A waveguide of width 2 with two bulges

x | 0 | 2 | 6 | 12 | 14 | 18
ceiling | 2 | 4 | 3 | 3 | 4 | 2
floor | 0 | 0 | 0 | 0 | 0 | 0

Two hard walls run straight between these heights, and level beyond them. Bound the eigenvalues λₙ of −∇² below the continuum.

Bounds are rounded outwards (lower ones down, upper ones up), and all levels with the potential V are rounded down. Gaps and percentages come from the printed numbers.

The continuum's edge is π²/4 = 2.467401. A cross-section of width w costs at least V = π²/w², so the lowest level of −f″ + Vf is a lower bound. Trial states f(x) times the local transverse ground state instead see W = V + (π²(a² + ab + b²)/3 + (a − b)²/4)/w², where a and b are the floor's and ceiling's slopes. So every level of −f″ + Wf is an upper bound (Born–Huang).

x | w | a, b | Ww²
0 to 2 | 2 to 4 | 0, 1 | 4π²/3 + 1/4 = 13.41
2 to 6 | 4 to 3 | 0, −1/4 | 49π²/48 + 1/64 = 10.09
6 to 12 | 3 | 0, 0 | π² = 9.870
12 to 14 | 3 to 4 | 0, 1/2 | 13π²/12 + 1/16 = 10.75
14 to 18 | 4 to 2 | 0, −1/2 | 13π²/12 + 1/16 = 10.75

At the energy edge − κ², the solution that decays on the left starts with f′/f = κ. By Sturm, a level lies lower exactly if f has a node or ends with f′/f < −κ. In unit steps, integrate with each step's least V at κ = 1.3, and with its largest W at κ = 1.1. The integration carries unrounded values.

to x | w there | least V | f′/f | largest W | f′/f
1 | 3 | 1.097 | 0.730 | 3.352 | 1.426
2 | 4 | 0.617 | 0.316 | 1.490 | 0.706
3 | 15/4 | 0.617 | 0.110 | 0.718 | 0.023
4 | 7/2 | 0.702 | 0.029 | 0.824 | −0.474
5 | 13/4 | 0.806 | 0.055 | 0.955 | −1.720
6 | 3 | 0.934 | 0.194 | 1.121 | node
7 | 3 | 1.097 | 0.411 | 1.097 | –
8 | 3 | 1.097 | 0.510 | 1.097 | –
9 | 3 | 1.097 | 0.547 | 1.097 | –
10 | 3 | 1.097 | 0.559 | 1.097 | –
11 | 3 | 1.097 | 0.563 | 1.097 | –
12 | 3 | 1.097 | 0.564 | 1.097 | –
13 | 7/2 | 0.806 | 0.380 | 1.195 | –
14 | 4 | 0.617 | 0.150 | 0.878 | –
15 | 7/2 | 0.617 | −0.017 | 0.878 | –
16 | 3 | 0.806 | 0.011 | 1.195 | –
17 | 5/2 | 1.097 | 0.297 | 1.721 | –
18 | 2 | 1.579 | 0.757 | 2.689 | –

The first ends above −1.3 with no node, so no level is below 0.7774. The second has a node, so λ₁ ≤ 1.258. These and finer steps give these levels, where with V only the first is a bound:

step | levels with V | with W
1 | 0.8678, 0.8831, 1.192, 1.365, 1.590, 1.886, 2.194, 2.46550 | 1.071, 1.145, 1.323, 1.606, 1.939, 2.273
1/4 | 0.9218, 0.9458, 1.221, 1.430, 1.673, 1.969, 2.289 | 1.012, 1.058, 1.273, 1.536, 1.825, 2.133, 2.4531
1/32 | 0.9396, 0.9669, 1.229, 1.450, 1.700, 1.997, 2.319 | 0.9941, 1.035, 1.262, 1.516, 1.794, 2.098, 2.4212

Cutting off a lead 1.5 widths down with a Robin wall of coefficient κ leaves a tail that costs at least its threshold minus κ². So λₙ is at least the smaller of that and the cut region's n-th level, which finite elements bound by Lehmann–Goerisch. The same functions, with tails that decay at the rate κ, give upper bounds. Binding is the edge minus the upper bound.

n | κ | lower | upper | binding/edge | gap/binding
1 | 1.22 | 0.978178 | 0.978179 | 60.4% | 6.7×10⁻⁵%
2 | 1.206 | 1.01045 | 1.01046 | 59.0% | 0.00069%
3 | 1.103 | 1.25029 | 1.25030 | 49.3% | 0.00082%
4 | 0.9863 | 1.49431 | 1.49432 | 39.4% | 0.0010%
5 | 0.8389 | 1.76344 | 1.76345 | 28.5% | 0.0014%
6 | 0.6414 | 2.05588 | 2.05589 | 16.7% | 0.0024%
7 | 0.3279 | 2.35981 | 2.35983 | 4.36% | 0.019%

Neumann cuts at x = 0 and 18 leave level 8 at or above 2.634, so exactly seven levels lie below the edge. Of the binding energies of the first seven, in steps of 1/32, V gives 103%, 103%, 102%, 105%, 109%, 114% and 138%, and W gives 99%, 98%, 99%, 98%, 96%, 90% and 43%.